Closed-form bounds for a 16-site piece of the square lattice in the Hubbard model

The sites, with one orbital each, lie on a square grid:

 1   2       3   4
 5   6   7   8   9
10  11  12
13  14
15  16

The 21 nearest-neighbour bonds are 1–2, 3–4, 5–6–7–8–9, 10–11–12, 13–14, 15–16, 1–5, 2–6, 3–8, 4–9, 5–10, 6–11, 7–12, 10–13, 11–14, 13–15 and 14–16. The Hamiltonian is H = −t Σ hᵢⱼ + U Σ nᵢ↑nᵢ↓, where hᵢⱼ = Σσ (c†ᵢσ cⱼσ + h.c.) hops along a bond. Here t = 1 and U = 8, so energies are in units of t.

We bracket E₀, the lowest energy of this finite lattice model with 16 electrons, from the bond graph and its spectrum. Working figures are rounded, while bounds come from interval arithmetic.

Bounds are rounded outwards (lower ones down, upper ones up), and working figures to the nearest. Gaps and percentages come from the printed bounds.

The graph is bipartite, with the eight sites 1, 4, 6, 8, 10, 12, 14 and 15 on one sublattice and eight on the other, so by Lieb's theorem the ground state has spin 0. Its adjacency matrix A has four zero eigenvalues, and the others are ±x, where y = x² solves y⁶ − 21y⁵ + 160y⁴ − 555y³ + 887y² − 584y + 112 = 0. So x = 2.94333, 2.22718, 2, 1.43535, 1 and 0.56238. Dropping the repulsion gives E₀ ≥ −2Σx ≥ −20.337.

At half filling the repulsion equals 4Σ(nᵢ − 1)². Give each site all of its repulsion and half of each hop. Its d neighbours act as one orbital with hopping √d/2, so that star's lowest energy is 2 − √(4 + d). With eight of degree 2, six of degree 3 and two of degree 4, E₀ ≥ −8×0.4495 − 6×0.6458 − 2×0.8285 = −9.1278.

Langer and Mattis's bound splits H − 32 by spin, into two copies of Tσ + 2Σsᵢ(nᵢσ − ½), where Tσ is one spin's hopping and sᵢ = 2nᵢ,−σ − 1 = ±1 is conserved. With s the diagonal matrix of those signs, each is at least −½tr√(A² + 4 − 2(As + sA)). Changing sign on one sublattice reverses only the last term, so by concavity it can be dropped:
E₀ ≥ 32 − tr√(A² + 4) ≈ 32 − 2(3.5585 + 2.9934 + 2.8284 + 2.4618 + 2.2361 + 2.0776) − 4×2 = −8.3116, and the certified bound is E₀ ≥ −8.312.

Counting closed walks avoids the eigenvalues. From tr A² = 42, Jensen's inequality gives E₀ ≥ 32 − 16√(21/8 + 4) ≥ −9.183. The graph has 21 bonds, 38 two-bond paths, 71 three-bond paths, 14 three-armed stars, six 4-cycles, 22 tailed 4-cycles and four 6-cycles, so tr A⁴ = 2×21 + 4×38 + 8×6 = 242 and tr A⁶ = 2×21 + 12×38 + 6×71 + 12×14 + 48×6 + 12×22 + 12×4 = 1692. The Gauss rule with these moments of y = x² has nodes at the roots of 527y² − 4227y + 3125, 0.8239 and 7.1969, with weights 11.4783 and 4.5217. It can only overestimate √(y + 4), whose fourth derivative is negative, so E₀ ≥ −8.341, which recovers 97% of the 0.871 that Jensen lost.

For upper bounds, let the two spins fill the negative levels of −A with opposite staggered potentials ±Δ. At Δ = 3.7, with ω = √(x² + Δ²), each eigenvalue ±x contributes −x²/ω to the hopping energy and Δ/ω to the total staggered moment.

x | eigenvalues | ω | x²/ω | Δ/ω
2.94333 | 2 | 4.72792 | 1.83235 | 0.78259
2.22718 | 2 | 4.31860 | 1.14860 | 0.85676
2.00000 | 2 | 4.20595 | 0.95103 | 0.87971
1.43535 | 2 | 3.96866 | 0.51912 | 0.93230
1.00000 | 2 | 3.83275 | 0.26091 | 0.96536
0.56238 | 2 | 3.74250 | 0.08451 | 0.98864
0.00000 | 4 | 3.70000 | 0.00000 | 1.00000

The hopping energy is −9.59304, and the moment per site is m = 0.925670. Each site's double occupancy is (1 − mᵢ²)/4, and uneven moments only lower the total, so this spin-density wave's repulsion is at most 32(1 − m²) ≈ 4.58032, and E₀ ≤ −5.012. A self-consistent unrestricted determinant reaches −5.022, with |n↑ − n↓| = 0.94 (1, 2, 3, 4, 9, 12, 15, 16), 0.92 (5, 10, 13, 14), 0.91 (7, 8) and 0.89 (6, 11) on the sites in brackets.

A product of singlets puts the two-electron ground state on 1–2, 3–8, 4–9, 5–10, 6–11, 7–12, 13–15 and 14–16 (4 − √20 = −0.47214 each). The other 13 bonds average to zero, so E₀ ≤ −3.777.

With the unrestricted determinant, −8.312 ≤ E₀ ≤ −5.022, a gap of 66% of that state's binding energy from separate sites. Redoing the closed-form constructions at other U gives:

U | E₀ ≥ | ≤ spin-density wave | ≤ product of singlets | gap to the best of these
0.5 | −18.911 | −18.481 | −14.124 | 2.3%
1 | −17.628 | −16.688 | −12.492 | 5.6%
2 | −15.441 | −13.440 | −9.888 | 15%
4 | −12.194 | −8.941 | −6.627 | 36%
16 | −4.858 | −2.593 | −1.969 | 87%